The ground-state spin of Fe₁₂ as a square prism with all its sides capped

Sites 1…8 are Fe³⁺ (s = 5/2); sites 9, 10, 11, 12 are Fe²⁺ (s = 2). H = Σ J Sᵢ·Sⱼ over 28 bonds (model values, cm⁻¹):
J = 50 on 1–2, 1–4, 2–3, 3–4, 5–6, 5–8, 6–7, 7–8
J = 40 on 1–5, 2–6, 3–7, 4–8
J = 10 on 1–9, 1–12, 2–9, 2–10, 3–10, 3–11, 4–11, 4–12, 5–9, 5–12, 6–9, 6–10, 7–10, 7–11, 8–11, 8–12
Without diagonalizing, which total spin from 0 to 28 has the least energy E(S)? M is the total Sᶻ.

Bounds are rounded outwards (lower ones down, upper ones up). Differences and the percentage come from the printed bounds.

Lieb–Mattis fails on the loop 1–2–9–1, with its 3 antiferromagnetic bonds. A best collinear state turns 2, 4, 5, 7 down and frustrates 1–9, 1–12, 3–10, 3–11, 6–9, 6–10, 8–11, 8–12, for an energy −4300 + 2×400 = −3500 and |M| = 8. Others tie with it at |M| = 0 and 4.

S(A) sums the spins on the sites A, and a ⊗ b → c gives the sizes of two spins and of their sum. In a coupled state Sᵢ acts as gᵢS(A) (projection theorem), with g = 1 at first. Joining A to B adds the energy K times the product S(A)·S(B), where K = Σ J gᵢgⱼ over the bonds between them:
  Align S(1,3,6,8) to 10: g = 1/4.
  Align S(2,4,5,7) to 10: g = 1/4.
  Align S(9,10,11,12) to 8: g = 1/4.
  S(1,3,6,8) with S(2,4,5,7), 10 ⊗ 10 → 1: product (2 − 110 − 110)/2 = −109, K = 8×50×(1/4)×(1/4) + 4×40×(1/4)×(1/4) = 35, energy −3815; g scales by 1/2 and 1/2.
  S(1…8) with S(9,10,11,12), 1 ⊗ 8 → 7: product (56 − 2 − 72)/2 = −9, K = 16×10×(1/8)×(1/4) = 5, energy −45.
So min E ≤ −3815 − 45 = −3860, with S = 7. A matrix-product state certifies E(0) ≤ −3931. Any sector with a lower bound above that is out.

Split H − 180M into solvable pieces and their symmetry images, whose minima add up to a lower bound. M′ is a piece's own M:
  5 S(1,2,9)² − 30M′ is least at spin 2: 5×6 − 30×2 = −30 [8 images]
  20 S(1,3)·S(2,4) − 40M′ is least at 5 ⊗ 5 → 1: 20×(−29) − 40×1 = −620; likewise S(5,7)·S(6,8)
  20 S(1,6)·S(2,5) − 40M′ is least at 5 ⊗ 5 → 1: 20×(−29) − 40×1 = −620; likewise S(1,8)·S(4,5), S(2,7)·S(3,6) and S(3,8)·S(4,7)
Bonds in several pieces get their full J: 2×20 + 10 = 50 on 1–2; 2×20 = 40 on 1–5 (and bonds equivalent by symmetry). The pieces' fields total 3×40 + 2×30 = 180 on 1…8; 2×30 = 60 on 9, 10, 11, 12. The field missing on single spins costs at most 4×120×2 = 960. Subtract the squares' s(s+1) terms, 940. The sum is −8×30 − 2×620 − 4×620 − 960 − 940 = −5860, so at M = S, E(S) ≥ −5860 + 180S. That reaches −3931 at S ≈ 10.72, and excludes S ≥ 11.

A moment bound minimizes ⟨H⟩ requiring only ⟨O†O⟩ ≥ 0 for spin polynomials O of a given degree (at degree 3, scalars and vectors on connected sites), and that S² acts as S(S+1) in the moments used. Optimality adds two facts about a sector's lowest state: ⟨[H, Sᵢ·Sⱼ×Sₖ]⟩ = 0, and ⟨[O, [H, O]]⟩ ≥ 0 for O = Σ c Sᵢ·Sⱼ. Certified bounds on E(S) (costs are for S = 0), with a dash where one wasn't run:
S | multiplets | degree 1 (9 moments, <0.1 s) ≥ | degree 2 (189, 0.2 s) ≥ | + optimality (189, 0.4 s) ≥ | + degree 3 (1768, 7 s) ≥ | trial ≤
0 | 1,106,320 | −4926.7 | −3945.4 | −3943.4 | −3934.5 | −3931.0
1 | 3,223,826 | −4926.9 | −3945.1 | −3943.3 | −3934.6 | −3930.7
2 | 5,068,986 | −4927.4 | −3944.3 | −3942.4 | −3934.4 | −3927.8
3 | 6,501,341 | −4928.0 | −3943.0 | −3941.1 | −3934.0 | −3928.3
4 | 7,434,211 | −4928.9 | −3941.3 | −3939.5 | −3933.4 | −3924.9
5 | 7,842,306 | −4930.0 | −3939.4 | −3937.8 | −3932.8 | −3923.4
6 | 7,759,194 | −4931.3 | −3937.6 | −3936.2 | −3932.1 | −3921.4
7 | 7,265,956 | −4932.8 | −3935.8 | −3934.6 | – | −3927.4
8 | 6,473,996 | −4934.2 | −3923.6 | – | – | –
9 | 5,505,786 | −4913.6 | −3847.9 | – | – | –
10 | 4,477,186 | −4857.9 | −3736.8 | – | – | –
The spins not listed are already excluded.

Degree 1 removes none; degree 2 removes S = 8, 9 and 10; optimality removes none; degree 3 removes none. E(0) is enclosed to 3.5 cm⁻¹ (0.089% of 3931). The bounds don't decide among S = 0 to 7. The trial energy for S = 1 is 0.3 cm⁻¹ above that for 0, and E(1) is enclosed to 3.9.

Uncertified, symmetrized ⟨Sᵢ·Sⱼ⟩ at S = 0 in the last relaxation (trial state in brackets), for one bond of each symmetry class: −7.04 (−7.04) on 1–2, −6.76 (−6.77) on 1–5, −0.24 (−0.20) on 1–9.